The best order of 6 unequal screened charges in a quartic well

6 classical particles move on the x axis: 4 of kind A (charge q = 1, trap energy 0.25x⁴) and 2 of kind B (charge q = 2, trap energy 0.5x⁴). A pair at distance r adds qq′ exp(−r)/r. Find the order in the ground state, and enclose its energy E₀.

Bounds, including the cost of other orders, are rounded outwards (lower ones down, upper ones up), and the closest rival's energy down and its slack up. Percentages come from the printed bounds.

In a fixed order each pair energy is convex in x′ − x, so it lies above its tangent at trial positions, a constant force qq′ e⁻ʳ(1 + r)/r². The particles then decouple. With G the net force on one from the others, minimizing qx⁴/4 − Gx gives E ≥ E_trial − Σ [qx⁴/4 − Gx + ¾(G⁴/q)^(1/3)] for that whole order. Take ABAABA at −1.617, −0.937, −0.268, 0.268, 0.937, 1.617. For each later particle, a row gives the distance, the pair energy and the force on that particle.
A₁ | 0.68, 1.49005, 3.6813 | 1.349, 0.192364, 0.335 | 1.885, 0.080546, 0.1233 | 2.554, 0.060901, 0.0847 | 3.234, 0.012183, 0.016
B₂ | 0.669, 1.531302, 3.8202 | 1.205, 0.497414, 0.9102 | 1.874, 0.327659, 0.5025 | 2.554, 0.060901, 0.0847
A₃ | 0.536, 1.091574, 3.1281 | 1.205, 0.497414, 0.9102 | 1.885, 0.080546, 0.1233
A₄ | 0.669, 1.531302, 3.8202 | 1.349, 0.192364, 0.335
B₅ | 0.68, 1.49005, 3.6813
particle | G | qx³ | slack
A₁ | −4.2403 | −4.228 | 9.7×10⁻⁶
B₂ | −1.6363 | −1.6453 | 7.7×10⁻⁶
A₃ | −0.0064 | −0.0192 | 0.00047
A₄ | 0.0064 | 0.0192 | 0.00047
B₅ | 1.6363 | 1.6453 | 7.7×10⁻⁶
A₆ | 4.2403 | 4.228 | 9.7×10⁻⁶
The rows' pair energies sum to 1.836044 + 2.417276 + 1.669534 + 1.723666 + 1.49005, and the trap adds 4.191708. The minimum for ABAABA is therefore in [13.32730, 13.32828].

trial for ABAABA | lower | upper | gap/E₀
equal spacing 0.6 from −1.5, matched to the equilibrium | 8.5 | 13.7 | 39%
equilibrium rounded to 0.1 | 8.7 | 13.5 | 36%
equilibrium rounded to 0.01 | 13.281 | 13.329 | 0.36%
equilibrium rounded to 0.001 | 13.32730 | 13.32828 | 0.0074%

The closest rival, AABABA, taken at −1.63, −1.1, −0.44, 0.25, 0.93, 1.61, has the unbalanced forces −0.04, 0.037, 0.019, −0.005, −0.048, 0.072, so it can't go below its energy less its slack, 13.3821 − 0.0011 = 13.381. Certifying all 9 orders (up to reflection) at their equilibria, in interval arithmetic, took 0.01 s.
rank | order | spacings | E, at least
1 | ABAABA | 0.68, 0.67, 0.54, 0.67, 0.68 | 13.32826
2 | AABABA | 0.53, 0.66, 0.69, 0.68, 0.68 | 13.3820
3 | AAABBA | 0.53, 0.52, 0.68, 0.84, 0.68 | 13.449
4 | ABAAAB | 0.68, 0.66, 0.52, 0.52, 0.66 | 13.459
5 | AABBAA | 0.53, 0.66, 0.86, 0.66, 0.53 | 13.466
6 | AABAAB | 0.53, 0.65, 0.68, 0.53, 0.66 | 13.503
7 | AAAABB | 0.52, 0.51, 0.52, 0.67, 0.82 | 13.538
8 | AAABAB | 0.52, 0.51, 0.67, 0.67, 0.67 | 13.542
9 | BAAAAB | 0.65, 0.51, 0.51, 0.51, 0.65 | 13.598
The first equilibrium's energy is at most 13.32827. So 13.32826 ≤ E₀ ≤ 13.32827, and the ground state is ABAABA. Any inequivalent order costs at least 0.053 more, about 0.40% of E₀.